Two-electron density-matrix bounds for HSiPH⁻ with its H1–Si–P–H2 dihedral at 120°, (6e, 6o)

The model geometry is planar Cs, with these bond lengths in Å: Si–P 2.15; Si–H1 1.56; P–H2 1.45. Angles: H1–Si–P 94°, H2–P–Si 95°. Dihedral: H1–Si–P–H2 180°. From there the two halves turn rigidly about Si–P, until the dihedral H1–Si–P–H2 is 120°. H is the Coulomb Hamiltonian of 6 electrons in the 6 natural orbitals of a singlet CASSCF/cc-pVDZ solution, with 13 inner orbitals kept full. This finite model is defined by its integrals in double precision, and its lower bounds say nothing about the continuum.

Orbitals (main atomic weights):
1: σ(Si–P, P–H2); P 3p 58%, Si 3p 21%
2: σ(Si–P, P–H2); P 3p 49%, H2 1s 33%
3: π(Si–P); P 3p 66%, Si 3p 27%
4: π*(Si–P); Si 3p 61%, P 3p 27%
5: σ*(Si–P); P 3p 42%, Si 3p 32%
6: σ*(P–H2); P 3p 34%, H2 1s 32%

The determinant Φ with occupations |222000⟩ lies at −630.7647 hartree. E is H's lowest singlet eigenvalue, in millihartree (mEh) from there, and −E will be called the correlation energy. How closely does each positivity condition bound E, and what does it forbid?

Energy bounds are rounded outwards (lower ones down, upper ones up). The gaps and percentages that follow come from the printed numbers, and are rounded down where marked ≥.

⟨H⟩ is linear in the one- and two-electron density matrices (the moments), so its minimum under conditions that every state obeys is a lower bound, here certified in interval arithmetic. The minimizing moments are called the optimum. With annihilators a, occupations n = a†a and their total N, ⟨B†B⟩ ≥ 0 for any linear combination B of monomials aa (D), a†a† (Q) or a†a (G). For aaa (T1) or a†aa (T2), the three-electron terms cancel in ⟨B†B + BB†⟩ ≥ 0. The moments are spin-invariant, and obey the sum rules ⟨X(N − 6)⟩ = ⟨XS_z⟩ = 0 for X = 1 or a†a. So the 6 electrons form 6 singlet and 9 triplet pairs, as do the 6 holes. The 372 distinct moments fill blocks of these sizes.
operators | size
D, Q, spin 0 | 21
D, Q, spin 1 | 15
G, spin 0 | 36
G, spin 1 | 36
T1, spin 1/2 | 70
T1, spin 3/2 | 20
T2, spin 1/2 | 216
T2, spin 3/2 | 90

H couples Φ by V = 85 mEh to a function with occupations |220200⟩ that lies Δ = 352 above it, so those two alone reach about Δ/2 − √(V² + Δ²/4) = −19. Full CI (175 singlet functions) gives a state Ψ with the leading weights |222000⟩ 0.930, |220200⟩ 0.035, |211110⟩ 0.0063, |121110⟩ 0.0043, |112011⟩ 0.0034, |121101⟩ 0.0032 and occupations 1.976, 1.971, 1.909, 0.092, 0.027, 0.024. Ψ proves E ≤ −55.3775 and is numerically exact, so a lower bound's gap to that is its own slack. Among cheaper upper bounds, CISD (55 functions) gives −52.6, CISDT (120 functions) gives −53.1 and CISDTQ (165 functions) gives −55.345.

In the ladder, Pauli caps each spin orbital at one electron. An eigenvalue is the least value of a condition's mean square over B with coefficients of norm 1, and the last column has those below −10⁻⁵ of the next two conditions, at each optimum.
conditions | E ≥ | gap | gap over −E | seconds | eigenvalues
D | −1138 | 1082.6225 | 1955% | 0.03 | Q −2.0, G −6.0
D+Pauli | −706 | 650.6225 | 1175% | 0.03 | Q −1.0, G −3.7
DQ | −185.0 | 129.6225 | 234% | 0.04 | G −0.73, T1 −0.18
DG | −60.98 | 5.6025 | 10% | 0.08 | Q −0.033, T1 −0.027
DQG | −59.30 | 3.9225 | 7.1% | 0.08 | T1 −0.0070, T2 −0.0098
DQG+T1 | −56.272 | 0.8945 | 1.6% | 0.2 | T2 −0.0015
DQG+T2 | −55.4922 | 0.1147 | 0.21% | 1.0 | T1 −0.00001
DQG+T1+T2 | −55.4919 | 0.1144 | 0.21% | 1.1 | –

D alone lets orbital 2 [σ(Si–P, P–H2)] hold 2.88 electrons, and Pauli closes 40% of the D gap.

The D+Pauli optimum violates Q, for example on orbitals 1, 2 [σ(Si–P, P–H2)]. Take B₁ = a†₁↑a†₂↓ and B₂ = a†₁↓a†₂↑.
rounded mean of | Ψ | D+Pauli
B₁†B₁ = (1−n₁↑)(1−n₂↓) = 1 − n₁↑ − n₂↓ + n₁↑n₂↓ | 0.004 | −0.237
B₂†B₂ = (1−n₁↓)(1−n₂↑) = 1 − n₁↓ − n₂↑ + n₁↓n₂↑ | 0.004 | −0.237
B₁†B₂ = a₂↓a₁↑a†₁↓a†₂↑ = a†₁↓a†₂↑a₂↓a₁↑ | −0.004 | 0.666
The last column's −0.237 for B₁ is already impossible, and the cross term makes it worse. For B = B₁ − B₂, ⟨B†B⟩ = −0.237 − 0.237 − 2×0.666 = −1.806, against 0.016 in Ψ. In all, Q closes 80% of the D+Pauli gap. Imposing this 2×2 block alone gives E ≥ −634, or 14% of the gain from Q. All of Q on these 2 orbitals gives E ≥ −505, or 39% of that gain.

The DQ optimum violates G, for example on orbitals 2 [σ(Si–P, P–H2)], 3 [π(Si–P)], 4 [π*(Si–P)] and 5 [σ*(Si–P)]. Take B₁ = a†₄↑a₃↑, B₂ = a†₃↓a₄↓ and B₃ = a†₂↑a₅↑.
rounded mean of | Ψ | DQ
B₁†B₁ = n₃↑(1−n₄↑) = n₃↑ − n₃↑n₄↑ | 0.952 | 0.925
B₂†B₂ = (1−n₃↓)n₄↓ = n₄↓ − n₃↓n₄↓ | 0.043 | 0.074
B₃†B₃ = (1−n₂↑)n₅↑ = n₅↑ − n₂↑n₅↑ | 0.008 | 0.057
B₁†B₂ = a†₃↑a₄↑a†₃↓a₄↓ = a†₃↑a†₃↓a₄↓a₄↑ | −0.185 | −0.266
B₁†B₃ = a†₃↑a₄↑a†₂↑a₅↑ = −a†₂↑a†₃↑a₅↑a₄↑ | 0.030 | 0.229
B₂†B₃ = a†₄↓a₃↓a†₂↑a₅↑ = −a†₂↑a†₄↓a₅↑a₃↓ | −0.008 | 0.002
For B = B₁ + 2B₂ − 2B₃, the last column gives ⟨B†B⟩ = 0.925 + 4×0.074 + 4×0.057 − 4×0.266 − 4×0.229 − 8×0.002 = −0.547, against 0.360 in Ψ. In all, G closes 97% of the DQ gap. Imposing this 3×3 block alone gives E ≥ −172.9, or 9.6% of the gain from G. All of G on these 4 orbitals gives E ≥ −141.2, or 35% of that gain.

The DG optimum violates Q, for example on orbitals 2 [σ(Si–P, P–H2)], 3 [π(Si–P)] and 4 [π*(Si–P)]. Take B₁ = a†₄↑a†₄↓, B₂ = a†₃↑a†₃↓ and B₃ = a†₂↑a†₂↓.
rounded mean of | Ψ | DG
B₁†B₁ = (1−n₄↑)(1−n₄↓) = 1 − n₄↑ − n₄↓ + n₄↑n₄↓ | 0.945 | 0.943
B₂†B₂ = (1−n₃↑)(1−n₃↓) = 1 − n₃↑ − n₃↓ + n₃↑n₃↓ | 0.038 | 0.044
B₃†B₃ = (1−n₂↑)(1−n₂↓) = 1 − n₂↑ − n₂↓ + n₂↑n₂↓ | 0.007 | 0.006
B₁†B₂ = a₄↓a₄↑a†₃↑a†₃↓ = a†₃↑a†₃↓a₄↓a₄↑ | −0.185 | −0.198
B₁†B₃ = a₄↓a₄↑a†₂↑a†₂↓ = a†₂↑a†₂↓a₄↓a₄↑ | −0.024 | −0.043
B₂†B₃ = a₃↓a₃↑a†₂↑a†₂↓ = a†₂↑a†₂↓a₃↓a₃↑ | 0.005 | −0.009
For B = B₁ + 3B₂ + 3B₃, the last column gives ⟨B†B⟩ = 0.943 + 9×0.044 + 9×0.006 − 6×0.198 − 6×0.043 − 18×0.009 = −0.215, against 0.186 in Ψ. In all, Q closes 30% of the DG gap. Imposing this 3×3 block alone gives E ≥ −60.77, or 13% of the gain from Q. All of Q on these 3 orbitals gives E ≥ −60.73, or 15% of that gain.

The DQG optimum violates T1, for example on orbitals 3 [π(Si–P)], 4 [π*(Si–P)] and 5 [σ*(Si–P)]. Take B₁ = a₅↓a₅↑a₃↑ and B₂ = a₄↓a₄↑a₃↑ (braces are anticommutators).
rounded mean of | Ψ | DQG
{B₁†, B₁} = n₃↑n₅↑n₅↓ + (1−n₃↑)(1−n₅↑)(1−n₅↓) = 1 − n₃↑ − n₅↑ − n₅↓ + n₃↑n₅↑ + n₃↑n₅↓ + n₅↑n₅↓ | 0.0420 | 0.0445
{B₂†, B₂} = n₃↑n₄↑n₄↓ + (1−n₃↑)(1−n₄↑)(1−n₄↓) | 0.0017 | 0.0006
{B₁†, B₂} = [n₃↑ + (1−n₃↑)]a†₅↑a†₅↓a₄↓a₄↑ = a†₅↑a†₅↓a₄↓a₄↑ | 0.0059 | 0.0083
In the last column the cross term's size exceeds the Cauchy–Schwarz limit √(0.0445×0.0006) = 0.0052. For B = B₁ − 4B₂, ⟨B†B + BB†⟩ = 0.0445 + 16×0.0006 − 8×0.0083 = −0.0123, against 0.0220 in Ψ. In all, T1 closes 77% of the DQG gap. Imposing this 2×2 block alone gains next to nothing. All of T1 on these 3 orbitals gives E ≥ −59.28, or 0.7% of the gain from T1.

The DQG optimum violates T2, for example on orbitals 1, 2 [σ(Si–P, P–H2)], 3 [π(Si–P)], 4 [π*(Si–P)] and 5 [σ*(Si–P)]. Take B₁ = a†₄↓a₅↑a₃↑, B₂ = a†₃↓a₃↑a₂↑ and B₃ = a†₃↓a₃↑a₁↑.
rounded mean of | Ψ | DQG
{B₁†, B₁} = n₃↑(1−n₄↓)n₅↑ + (1−n₃↑)n₄↓(1−n₅↑) = n₄↓ − n₃↑n₄↓ + n₃↑n₅↑ − n₄↓n₅↑ | 0.0428 | 0.0468
{B₂†, B₂} = n₂↑n₃↑(1−n₃↓) + (1−n₂↑)(1−n₃↑)n₃↓ | 0.0059 | 0.0048
{B₃†, B₃} = n₁↑n₃↑(1−n₃↓) + (1−n₁↑)(1−n₃↑)n₃↓ | 0.0052 | 0.0022
{B₁†, B₂} = −[n₃↑ + (1−n₃↑)]a†₃↓a†₅↑a₄↓a₂↑ = −a†₃↓a†₅↑a₄↓a₂↑ | −0.0083 | −0.0104
{B₁†, B₃} = −[n₃↑ + (1−n₃↑)]a†₃↓a†₅↑a₄↓a₁↑ = −a†₃↓a†₅↑a₄↓a₁↑ | 0.0062 | 0.0073
{B₂†, B₃} = [n₃↑(1−n₃↓) − (1−n₃↑)n₃↓]a†₂↑a₁↑ = (n₃↑ − n₃↓)a†₂↑a₁↑ | 0.0012 | 0.0010
For B = B₁ + 2B₂ − 3B₃, the last column gives ⟨B†B + BB†⟩ = 0.0468 + 4×0.0048 + 9×0.0022 − 4×0.0104 − 6×0.0073 − 12×0.0010 = −0.0116, against 0.0284 in Ψ. In all, T2 closes 97% of the DQG gap. Imposing this 3×3 block alone gives E ≥ −59.28, or 0.5% of the gain from T2. All of T2 on these 5 orbitals gives E ≥ −58.33, or 25% of that gain.

T2 closes 87% of the DQG+T1 gap. Its eigenvalue −0.0015 at that optimum belongs to B = 0.42 n₄↑a₃↑ + 0.31 a†₄↓a₄↑a₃↓ − 0.21 n₆↓a₁↑ − 0.20 n₆↓a₂↑ + 0.17 a†₁↓a₂↓a₂↑ + …

The optima's moments, here and above, are uncertified. In this selection, n with no arrow counts both spins, and S is an orbital's spin.
rounded mean of | Ψ | DQG+T1+T2 | DQG+T1 | DQG | DQ
n₁ | 1.976 | 1.976 | 1.975 | 1.972 | 1.879
n₂ | 1.971 | 1.971 | 1.970 | 1.968 | 1.878
n₃ | 1.909 | 1.909 | 1.908 | 1.902 | 1.850
n₄ | 0.092 | 0.093 | 0.095 | 0.101 | 0.149
n₅ | 0.027 | 0.028 | 0.029 | 0.031 | 0.139
n₆ | 0.024 | 0.024 | 0.024 | 0.027 | 0.106
a†₄↑a†₄↓a₃↓a₃↑ | −0.185 | −0.185 | −0.187 | −0.192 | −0.266
a†₅↑a†₅↓a₂↓a₂↑ | −0.051 | −0.052 | −0.053 | −0.059 | −0.206
a†₆↑a†₆↓a₁↓a₁↑ | −0.049 | −0.050 | −0.052 | −0.066 | −0.182
S₃·S₄ | −0.009 | −0.008 | −0.009 | −0.006 | −0.003
S₁·S₂ | −0.005 | −0.005 | −0.005 | −0.005 | −0.009

So −55.4919 ≤ E ≤ −55.3775. CISD provably holds at least 52.6/59.30 ≥ 88.7% of the correlation energy by DQG, and 52.6/55.4919 ≥ 94.7% by DQG+T1+T2.